Bottom of the lowest band, from local energies, in a hexagonal lattice with space group P6₃mc

A particle in the infinite continuum has H = −∇² + V, where

V = −0.6 C₁ + 0.3 C₂
C₁ = [sin x − sin y − sin(x − y)] cos z
C₂ = [sin 2x − sin 2y − sin(2x − 2y)] sin z

The coordinates are the phases bᵢ·r of the cell's reciprocal basis, so ∇² = ∂x² + ∂x∂y + ∂y² + 1.5∂z², with energies in units of ħ²b₁²/2m. Reciprocal vectors G = (h, j, l) have integer entries, and |G|² = h² + hj + j² + 1.5l². Bound the least energy E₀, which is measured from V's mean.

Bounds and percentage ranges are rounded outwards (lower limits down, upper ones up). Percentages come from the printed numbers.

Term by term V ≥ −(0.6×3 + 0.3×3) = −2.7, and subdividing the cell proves V ≥ v = −1.75. To improve on E₀ ≥ −1.75, write H = (∇ + ∇S)†·(∇ + ∇S) + ε, with S real and periodic. Here ε = V + ∇²S − |∇S|² is the local energy of exp(−S). The first term is nonnegative and annihilates exp(−S), so min ε ≤ E₀ ≤ max ε (Barta).

Build S from C₁ and C₂. Each symmetrized wave C below has −∇²C = tC, so its coefficient in ∇Cᵢ·∇Cⱼ is that in CᵢCⱼ times (tᵢ + tⱼ − t)/2.

wave | t | size at most
C₁ | 2.5 | 3
C₂ | 5.5 | 3
C₃ = cos x + cos y + cos(x − y) | 1 | 3
C₄ = cos(2x − y) + cos(x − 2y) + cos(x + y) | 3 | 3
C₅ = cos 2x + cos 2y + cos(2x − 2y) | 4 | 3
C₆ = cos 2z | 6 | 1
C₇ = [cos x + cos y + cos(x − y)] cos 2z | 7 | 3
C₈ = [cos x + cos y + cos(x − y)] sin 2z | 7 | 3
C₉ = [cos(2x − y) + cos(x − 2y) + cos(x + y)] cos 2z | 9 | 3
C₁₀ = [cos(2x − y) + cos(x − 2y) + cos(x + y)] sin 2z | 9 | 3
C₁₁ = [cos 2x + cos 2y + cos(2x − 2y)] cos 2z | 10 | 3
C₁₂ = cos(4x − 2y) + cos(2x − 4y) + cos(2x + 2y) | 12 | 3
C₁₃ = [cos(3x − 2y) + cos(3x − y) + cos(2x − 3y) + cos(2x + y) + cos(x − 3y) + cos(x + 2y)] sin 2z | 13 | 6
C₁₄ = [cos 3x + cos 3y + cos(3x − 3y)] sin 2z | 15 | 3
C₁₅ = cos 4x + cos 4y + cos(4x − 4y) | 16 | 3
C₁₆ = [cos(4x − 2y) + cos(2x − 4y) + cos(2x + 2y)] cos 2z | 18 | 3
C₁₇ = [cos 4x + cos 4y + cos(4x − 4y)] cos 2z | 22 | 3

C₁² = 3/4 − (1/2) C₃ + (1/2) C₄ − (1/4) C₅ + (3/4) C₆ − (1/2) C₇ + (1/2) C₉ − (1/4) C₁₁, so |∇C₁|² = 15/8 − C₃ + (1/2) C₄ − (1/8) C₅ − (3/8) C₆ + (1/2) C₇ − C₉ + (5/8) C₁₁
C₁C₂ = (1/4) C₈ − (1/2) C₁₀ + (1/4) C₁₃ − (1/4) C₁₄, so ∇C₁·∇C₂ = (1/8) C₈ + (1/4) C₁₀ − (5/8) C₁₃ + (7/8) C₁₄
C₂² = 3/4 − (1/2) C₅ − (3/4) C₆ + (1/2) C₁₁ + (1/2) C₁₂ − (1/4) C₁₅ − (1/2) C₁₆ + (1/4) C₁₇, so |∇C₂|² = 33/8 − (7/4) C₅ − (15/8) C₆ + (1/4) C₁₁ − (1/4) C₁₂ + (5/8) C₁₅ + (7/4) C₁₆ − (11/8) C₁₇

For S = s₁C₁ + s₂C₂, ε has mean −1.875 s₁² − 4.125 s₂², and its terms include C₁ times −0.6 − 2.5 s₁ and C₂ times 0.3 − 5.5 s₂.

The coefficients −0.24 and 3/55 would make ∇²S cancel V. Tuned for a term-by-term estimate, S = −0.24 C₁ + 0.054 C₂ gives
ε = −0.1200285 + 0.003 C₂ + 0.0576 C₃ − 0.0288 C₄ + 0.012303 C₅ + 0.0270675 C₆ − 0.0288 C₇ + 0.00324 C₈ + 0.0576 C₉ + 0.00648 C₁₀ − 0.036729 C₁₁ + 0.000729 C₁₂ − 0.0162 C₁₃ + 0.02268 C₁₄ − 0.0018225 C₁₅ − 0.005103 C₁₆ + 0.0040095 C₁₇.
The waves add up to at most 0.9310 in size, so E₀ ≥ −1.052.

Tuned for the true minimum, S = −0.19 C₁ + 0.049 C₂ gives
ε = −0.077591625 − 0.125 C₁ + 0.0305 C₂ + 0.0361 C₃ − 0.01805 C₄ + 0.00871425 C₅ + 0.018039375 C₆ − 0.01805 C₇ + 0.0023275 C₈ + 0.0361 C₉ + 0.004655 C₁₀ − 0.02316275 C₁₁ + 0.00060025 C₁₂ − 0.0116375 C₁₃ + 0.0162925 C₁₄ − 0.001500625 C₁₅ − 0.00420175 C₁₆ + 0.003301375 C₁₇.
Subdivision proves −0.466 ≤ ε ≤ 0.34 everywhere.

Since min ε is concave in S, it can be maximized numerically, and then proved by subdivision. The listed waves join S in order of their terms' sizes in the last ε above. The shortfall is measured from the upper end of −0.1277 ≤ E₀ ≤ −0.1276, which Ritz's method and a Schur complement give in 617 fully symmetric functions (the ground state is positive, so it has that symmetry).

waves in S | rounded coefficients of C₁, C₂ | E₀ ≥ | relative shortfall | time
C₁ and C₂ | −0.19, 0.048 | −0.462 | 262% | 53 ms
+ C₃, C₉ | −0.20, 0.049 | −0.305 | 139% | 0.1 s
+ C₄, C₁₁, C₁₃ | −0.22, 0.050 | −0.221 | 73% | 2.0 s
+ C₅, C₆, C₇, C₁₀, C₁₄ | −0.23, 0.053 | −0.180 | 41% | 0.6 s
+ C₈, C₁₂, C₁₅, C₁₆, C₁₇ | −0.23, 0.053 | −0.172 | 35% | 0.8 s
+ 17 more from the previous row's ε | −0.24, 0.054 | −0.146 | 14% | 1.3 s

Add one wave to C₁ and C₂ and optimize again, for six of the 15 others. C₃ with a rounded coefficient of 0.097 gives E₀ ≥ −0.323 (removing 42% of the shortfall), C₄ with −0.027 gives −0.315 (44%), C₇ with −0.014 gives −0.395 (20%), C₉ with 0.0060 gives −0.395 (20%), C₁₁ with −0.011 gives −0.395 (20%) and C₁₃ with −0.0021 gives −0.446 (4.8%).

Second-order perturbation theory gives −0.6²×(3/4)/2.5 − 0.3²×(3/4)/5.5 ≈ −0.12027, which is provably too high, by 5.7% to 5.9% of |E₀|.